Diamagnetism and the Landau bound combined

(a) A particle in the plane has H = Π² + V, where Π = p − A and ħ = 2m = 1. The field curl A is B = 3r/2 + 4, and V = r². Enclose its lowest energy E₀ over all angular momenta.
(b) As in (a), with V = 3r².

Bounds are rounded outwards (lower ones down, upper ones up). Gaps and percentages come from the rounded numbers as printed.

(a) As [Π₁, Π₂] = iB, Π² − B is a square. By the diamagnetic inequality also Π² ≥ div W − W² for any radial field W, with div W = W′ + W/r. Mixing them in shares θ and 1 − θ gives H ≥ U = V + θB + (1 − θ)(div W − W²).

θ = 1 has U = r² + 3r/2 + 4, and so E₀ ≥ 4.

θ = 0 with W = r has
  U = r² + (2 − r²) = 2
so E₀ ≥ 2.

θ = 9/10 with W = 3r + 1 has
  U = r² + (9/10)(3r/2 + 4) + (1/10)(−9r² − 6r + 5 + 1/r) = r²/10 + 3r/4 + 41/10 + 1/(10r)
  r(U − 37/8) = r³/10 + 3r²/4 − 21r/40 + 1/10 = (441/640)(r − 8/21)² + r³/10 + 39r²/640 ≥ 0
so E₀ ≥ 37/8 = 4.625.

Upper bound. Take A azimuthal, of size r²/2 + 2r. Radial states see the potential r⁴/4 + 2r³ + 5r². The state ψ = e^(−a²r²/2) has ⟨rⁿ⁺²⟩/⟨rⁿ⟩ = (n + 2)/(2a²) and ⟨r⟩ = √π/(2a), and kinetic energy a². So ⟨H⟩ = a² + 1/(2a⁴) + 3√π/(2a³) + 5/a², which has a minimum near a = 1.67, and a = 5/3 gives E₀ ≤ 25/9 + 81/1250 + 81√π/250 + 9/5 < 5.217.

So 4.625 ≤ E₀ ≤ 5.217, a gap of 12% of ⟨Π²⟩ (4.85). Numerically (uncertified) E₀ ≈ 5.2136. On the same scale the lower bounds 4.000, 2.000 and 4.625 miss it by 25%, 66% and 12%, and the upper by 0.070%.

(b) θ = 1 has U = 3r² + 3r/2 + 4, and so E₀ ≥ 4.

θ = 0 with W = 5r/3 has
  U = 3r² + (10/3 − 25r²/9) = 2r²/9 + 10/3
  U − 10/3 = 2r²/9 ≥ 0
so E₀ ≥ 10/3 > 3.3333.

θ = 3/4 with W = 10r/3 + 1/3 has
  U = 3r² + (3/4)(3r/2 + 4) + (1/4)(−100r²/9 − 20r/9 + 59/9 + 1/(3r)) = 2r²/9 + 41r/72 + 167/36 + 1/(12r)
  r(U − 275/54) = 2r³/9 + 41r²/72 − 49r/108 + 1/12 = (r − 1/3)²(2r/9 + 155/216) + 7/1944 ≥ 0
so E₀ ≥ 275/54 > 5.0925.

Upper bound. Take A azimuthal, of size r²/2 + 2r. Radial states see the potential r⁴/4 + 2r³ + 7r². The state ψ = e^(−a²r²/2) has ⟨rⁿ⁺²⟩/⟨rⁿ⟩ = (n + 2)/(2a²) and ⟨r⟩ = √π/(2a), and kinetic energy a². So ⟨H⟩ = a² + 1/(2a⁴) + 3√π/(2a³) + 7/a², which has a minimum near a = 1.76, and a = 7/4 gives E₀ ≤ 49/16 + 128/2401 + 96√π/343 + 16/7 < 5.8977.

So 5.0925 ≤ E₀ ≤ 5.8977, a gap of 16% of ⟨Π²⟩ (4.93). Numerically (uncertified) E₀ ≈ 5.89507. On the same scale the lower bounds 4.0000, 3.3333 and 5.0925 miss it by 38%, 52% and 16%, and the upper by 0.053%.